Lowest level of a quantum-well structure with 150 meV barriers

In this cross-section the outer rectangles reach to infinity. The inner columns are 8 and 8 nm wide, and the inner rows, from the top, 8 and 4 nm high.

  1   [2]   3    4
  5   [6]  [7]  [8]
 [9] [10] [11]  12
 13   14  [15]  16

Brackets mark the well material, with V = 0 and effective mass m = 0.067. Elsewhere V = 150 meV and m = 0.084. Bound the lowest level E of −∇·c∇ + V in the plane, where c = (38.1/m) meV·nm², and its binding energy below the continuum of the quantum wells. Then bound the probabilities of some well-occupied rectangles.

Bounds, including those on the binding energy and probabilities, are rounded outwards (lower ones down, upper ones up). Gaps, binding energies and the probabilities' ranges come from the printed bounds.

In meV and nm, c = 568.7 in the well and 453.6 outside. Motion along any one column or row costs at least that line's one-dimensional lowest level ε.

line | well widths | ε ≥
column 1, 5, 9, 13 | 4 nm | 75.2
column 2, 6, 10, 14 | unbounded | 0
column 3, 7, 11, 15 | unbounded | 0
column 4, 8, 12, 16 | 8 nm | 36.1
row 1, 2, 3, 4 | 8 nm | 36.1
row 5, 6, 7, 8 | unbounded | 0
row 9, 10, 11, 12 | unbounded | 0
row 13, 14, 15, 16 | 8 nm | 36.1

The outermost lines put the continuum's edge between 36.1231 and 36.1232. With ε as the potential along the other axis, and the smaller c throughout, the adiabatic bound is E ≥ 9.0 by columns and 11.7 by rows. Hard walls around a 16×12 nm rectangle give E ≤ 568.7×25π²/2304 ≤ 61.0, too high to show binding.

Hersch's method gives each shared border its own number p, and adds p∫ψ² over that border to the energy on one side and −p∫ψ² on the other, which changes nothing in total. Each rectangle then separates into intervals with these Robin coefficients at their ends (c∂ψ/∂n + pψ = 0), and E is at least the lowest rectangle's level. The table gives each interval's two coefficients and its ground state, with rounded constants and coordinates measured within the rectangle, and adds up the exact levels, each rounded down.

rectangle | x ends: ground state | y ends: ground state | level ≥
1 | (open, −238): exp(0.525x) | (−22, open): exp(−0.0485y) | 150 − 124.9 − 1.1 = 24.0
2 | (238, 136): sin(0.233x + 0.51) | (−64, open): exp(−0.113y) | 30.8 − 7.3 = 23.5
3 | (−136, 12): cosh(0.304(8−x) + 0.087) | (−196, open): exp(−0.432y) | 150 − 41.9 − 84.7 = 23.4
4 | (−12, open): exp(−0.0265x) | (−238, open): exp(−0.525y) | 150 − 0.4 − 124.9 = 24.7
5 | (open, −230): exp(0.507x) | (−58, 22): cosh(0.142(8−y) + 0.36) | 150 − 116.7 − 9.1 = 24.2
6 | (230, 2): sin(0.154x + 0.36) | (28, 64): cos(0.132y − 0.36) | 13.4 + 9.9 = 23.3
7 | (−2, 72): cos(0.105x + 0.033) | (28, 196): sin(0.173(8−y) + 0.46) | 6.3 + 17.0 = 23.3
8 | (−72, open): exp(−0.127x) | (160, 238): sin(0.240(8−y) + 0.52) | −9.2 + 32.6 = 23.4
9 | (open, −134): exp(0.236x) | (236, 58): cos(0.311y − 0.93) | −31.6 + 55.0 = 23.4
10 | (134, −38): sin(0.0606x + 0.25) | (184, −28): sin(0.195y + 0.54) | 2.0 + 21.6 = 23.6
11 | (38, 168): sin(0.175(8−x) + 0.53) | (70, −28): cos(0.106y − 0.86) | 17.4 + 6.4 = 23.8
12 | (−168, open): exp(−0.370x) | (40, −160): cosh(0.375y + 0.24) | 150 − 62.3 − 63.9 = 23.8
13 | (open, −32): exp(0.0706x) | (open, −236): exp(0.520y) | 150 − 2.3 − 122.8 = 24.9
14 | (32, −152): cosh(0.337x + 0.21) | (open, −184): exp(0.406y) | 150 − 51.6 − 74.7 = 23.7
15 | (152, 236): sin(0.237(8−x) + 0.52) | (open, −70): exp(0.123y) | 31.9 − 8.7 = 23.2
16 | (−236, open): exp(−0.520x) | (open, −40): exp(0.0882y) | 150 − 122.8 − 3.6 = 23.6

Hence E ≥ 23.2, set by rectangle 15. Subdividing tightens this. Each row below uses the optimal p on its grid for the lower bound, and Rayleigh–Ritz with piecewise biquadratic functions for the upper one. Those end in exponential tails.

parts per inner side | per open side | numbers p | lower | upper | gap/binding | time
1 | 1 | 24 | 23.51 | 27.79 | 37% | 7 ms
2 | 2 | 112 | 24.20 | 24.94 | 6.4% | 20 ms
4 | 4 | 480 | 24.422 | 24.520 | 0.84% | 40 ms
8 | 8 | 1984 | 24.484 | 24.509 | 0.22% | 0.2 s
16 | 17 | 8580 | 24.5021 | 24.5083 | 0.053% | 1.1 s

It binds by 11.6148 to 11.6211 meV (the table divides by the first), where the adiabatic bound allows 24.5 and the certificate 13.0.

Add a potential ±v where the ground state has probability P. As a trial state it gives E(±v) ≤ E ± vP, so with E ≤ 24.5083, Hersch's lower bounds on E(+v) and E(−v) confine P.

place | v | E(+v) ≥ | E(−v) ≥ | proved range of P | best trial state
7 | 2 | 25.0500 | 23.8957 | 27.0% to 30.7% | 28.9%
6 | 2 | 24.9485 | 23.9927 | 22.0% to 25.8% | 23.9%
11 | 2 | 24.7439 | 24.2154 | 11.7% to 14.7% | 13.2%
10 | 5 | 24.8635 | 24.0702 | 7.1% to 8.8% | 7.9%
the barrier | 5 | 24.7187 | 24.2414 | 4.2% to 5.4% | 4.8%